Nucleation of superconductivity at a surface in a stepped magnetic field

The linearized Ginzburg–Landau operator H = −∂²/∂x² + (−i∂/∂y − A(x))² + V(x) acts in the continuum half-plane, with ∂ψ/∂x = 0 at x = 0. The field B = A′ is 1 for 0 < x < 1.5, 0 for 1.5 < x < 3 and 1 for x > 3, and A(0) = 0. V is 0.5 for 1.5 < x < 3, and otherwise 0. Enclose E, the bottom of the spectrum.

Bounds are rounded outwards (lower ones down, upper ones up), and the least values of G and the parabolas' minima are rounded down. Gaps come from the printed numbers.

Here A = x, 1.5 and x − 1.5 in turn. For ψ = e^(iky)f(x), the potential for f is (A − k)² + V, with lowest level E(k).

From above, take f = 16 − x² on 0 < x < 4, and 0 elsewhere.
x | ∫f² | ∫f′² | ∫Af² | ∫A²f²
0 to 1.5 | 55923/160 | 9/2 | 31923/128 | 1083447/4480
1.5 to 3 | 28653/160 | 63/2 | 85959/320 | 257877/640
3 to 4 | 263/15 | 148/3 | 463/15 | 23111/420
The best k is ⟨A⟩ ≈ 1.00504, with energy 0.1563 + 1.2814 − 1.0101 + 0.1640 (the last from V), so E ≤ 0.592.

At k = 0.8, for any continuous F, expanding ∫(f′ + Ff)² ≥ 0 bounds E(k) by the least of G = F′ − F² + (A − 0.8)² + V.
x | F | G | least
0 to 0.25 | 0.16x | 0.8 − 1.6x + 0.9744x² | 0.460
0.25 to 0.5 | −0.05 + 0.36x | 0.9975 − 1.564x + 0.8704x² | 0.433
0.5 to 0.75 | −0.13 + 0.52x | 1.1431 − 1.4648x + 0.7296x² | 0.454
0.75 to 1 | −0.16 + 0.56x | 1.1744 − 1.4208x + 0.6864x² | 0.440
1 to 1.25 | −0.16 + 0.56x | 1.1744 − 1.4208x + 0.6864x² | 0.439
1.25 to 1.5 | −0.11 + 0.52x | 1.1479 − 1.4856x + 0.7296x² | 0.430
1.5 to 1.75 | 0.79 − 0.08x | 0.2859 + 0.1264x − 0.0064x² | 0.461
1.75 to 2 | 0.86 − 0.12x | 0.1304 + 0.2064x − 0.0144x² | 0.447
2 to 2.25 | 0.94 − 0.16x | −0.0536 + 0.3008x − 0.0256x² | 0.445
2.25 to 2.5 | 1.03 − 0.2x | −0.2709 + 0.412x − 0.04x² | 0.453
2.5 to 2.75 | 1.13 − 0.24x | −0.5269 + 0.5424x − 0.0576x² | 0.469
2.75 to 3 | 1.35 − 0.32x | −1.1525 + 0.864x − 0.1024x² | 0.449
above 3 | −2.61 + x | −0.5221 + 0.62x | 1.337
The boundary term has the right sign, as F(0) = 0 ≥ 0, so E(0.8) ≥ 0.430, against an uncertified estimate of 0.532.

Outside −2.5 ≤ k ≤ 4, |A − k| ≥ 2.5 for 0 ≤ x ≤ 3. Any zero of A − k then has 2.5 magnetic lengths of uniform field on each side. Cut out with Neumann ends, that oscillator starts above 0.98|B|, and the potential is higher everywhere else, so E(k) ≥ 0.98. In between, E(k) − k² is a minimum of functions linear in k, so it's concave and lies above its chords. Fine step potentials bound E(k) at each node:
k | E(k) ≥ | parabola below E back to the last node (rounded) | its minimum
−2.5 | 9.463 | – | –
0.3 | 0.704 | k² − 0.9282k + 0.8925 | 0.704 at 0.3
0.7 | 0.541 | k² − 1.4075k + 1.0363 | 0.541 at 0.7
0.8 | 0.531 | k² − 1.6000k + 1.1710 | 0.531 at 0.8
0.88 | 0.531 | k² − 1.6800k + 1.2350 | 0.529 at 0.840
1 | 0.540 | k² − 1.8050k + 1.3450 | 0.530 at 0.90
1.2 | 0.577 | k² − 2.0150k + 1.5550 | 0.539 at 1.01
1.6 | 0.689 | k² − 2.5200k + 2.1610 | 0.573 at 1.26
2.4 | 0.924 | k² − 3.7063k + 4.0590 | 0.624 at 1.85
3.2 | 0.994 | k² − 5.5125k + 8.3940 | 0.797 at 2.76
4 | 0.999 | k² − 7.1938k + 13.7740 | 0.836 at 3.60
The weakest stretch, 0.8 to 0.88, gives E ≥ 0.529.

Finite elements at k = 0.847 give E ≤ 0.530986. Adding nodes where the bound is weakest, with each E(k) bounded to five places:
nodes | weakest k | lower | gap/max abs(B) | seconds
2 | 1.40 | −5.8 | 6.3 | 0.6
4 | 1.56 | 0.22 | 0.31 | 0.9
7 | 0.77 | 0.486 | 0.045 | 1
11 | 0.84 | 0.53010 | 8.9e-4 | 2
13 | 0.86 | 0.530903 | 8.3e-5 | 2
With 13 nodes, the parabolas stay above the unrounded upper bound outside [0.8, 0.88], so any minimizing k lies there.

At k = 0.847, ⟨x⟩ ≈ 0.96, ⟨(A − k)²⟩ ≈ 0.257 and E″ ≈ 0.94, and the regions hold 0.7952, 0.1905 and 0.0143 of the state (uncertified). The band dips at least 0.469 below the bulk Landau level 1.